Four electrons on a sphere around a monopole

Four electrons move on a continuous sphere of radius R = 2 bohr, pierced evenly by four flux quanta (all Landau levels, no Zeeman term). In units of R and ħ²/mR², and with kinetic momenta π, H = Σ½πᵢ² + ΣV over six pairs, with V = 2/r along the chord r. E is the lowest level with S = 1, L = 4.

Bounds are rounded outwards (lower ones down, upper ones up). Gaps come from the printed numbers.

Shells l = 2, 3, 4, 5, … have energies 1, 4, 8, 13, … This symmetry first occurs in the configuration (2)⁴, and has 1, 8, 14, 8, 13, 33, 11, … multiplets at kinetic energies 4, 7, 10, 11, 13, 14, 16, … So r ≤ 2 gives E ≥ 4 + 6 × 1 = 10.

In Legendre polynomials 1/r = ΣPₖ and r = 4/3 − (4/5)P₁ − (4/21)P₂ − (4/45)P₃ − (4/77)P₄ − … By exchange symmetry and angular momentum J, that state and the first of some other symmetries have these numbers of pairs.
pair | J | ⟨1/r⟩ = ⟨P₀⟩ + ⟨P₁⟩ + … | ⟨r⟩ | S = 1, L = 4 | S = 1, L = 5 | S = 0, L = 3 | S = 2, L = 2
(2)², antisymmetric | 1 | 1 − 5/9 + 1/7 + 0 − 1/189 = 110/189 | 520/297 | 11/10 | 3/5 | 3/2 | 9/5
(2)², antisymmetric | 3 | 1 + 0 − 8/49 − 5/196 − 1/1764 = 715/882 | 2210/1617 | 29/10 | 17/5 | 3/2 | 21/5
(2)², symmetric | 2 | 1 − 1/3 − 3/49 + 2/49 + 1/441 = 286/441 | 2600/1617 | 9/14 | 2/7 | 3/2 | 0
(2)², symmetric | 4 | 1 + 4/9 + 4/49 + 1/196 + 1/15876 ≈ 1.5312 | 0.96177 | 19/14 | 12/7 | 3/2 | 0
For S = 1, L = 4, first order is 4 + 2 × (0.6402 + 2.3509 + 0.4169 + 2.0781), so E ≤ 14.973. Bazley's V ≥ Π(ΠV⁻¹Π)⁻¹Π, with Π projecting on this configuration, puts 1/⟨r⟩ for ⟨1/r⟩, giving 4 + 2 × (0.6283 + 2.1219 + 0.3998 + 1.4111) ≈ 13.122, but the untouched levels start at 7, so only that much is proved.

Projecting V + c on all products under a kinetic cut leaves the others above cut − 6c. For example 1/(V + 1.6) ≈ 0.310 − 0.109P₁ − 0.0541P₂ − 0.0319P₃ − … Against Rayleigh–Ritz there, relative to the Coulomb shift 9.92:
cut | multiplets | c | lower | upper | gap | time
10 | 9 | 0 | 10.000 | 14.199 | 42% | 40 ms
14 | 44 | 0 | 13.666 | 14.009 | 3.5% | 0.12 s
19 | 146 | 0.8 | 13.780 | 13.938 | 1.6% | 0.44 s
24 | 323 | 1.6 | 13.813 | 13.920 | 1.1% | 1.9 s
At the last cut c = 0 would give 13.791. Altogether 13.813 ≤ E ≤ 13.920. In the trial state's main configurations, the projected (and trial) state has weight 0.852 (0.820) in (2)⁴, 0.127 (0.150) in (2)³(3), 0.011 (0.015) in (2)²(3)², 0.005 (0.007) in (2)³(4) and 0.003 (0.005) in (2)²(3)(4), and its pairs average P₁ ≈ −0.135 (−0.140), P₂ ≈ −0.070 (−0.077) and P₃ ≈ −0.015 (−0.019).

The same method encloses those other symmetries' lowest levels.
symmetry | first in | first order | lowest level | against E
S = 1, L = 5 | (2)⁴ | 4 + 2 × (0.3492 + 2.7562 + 0.1853 + 2.6249) ≈ 15.831 | [14.29, 14.47] | 0.370 to 0.657 above
S = 0, L = 3 | (2)⁴ | 4 + 2 × (0.8730 + 1.2160 + 0.9728 + 2.2968) ≈ 14.717 | [13.53, 13.68] | 0.133 to 0.390 below
S = 2, L = 2 | (2)⁴ | 4 + 2 × (1.0476 + 3.4048) ≈ 12.905 | [12.711, 12.730] | 1.083 to 1.209 below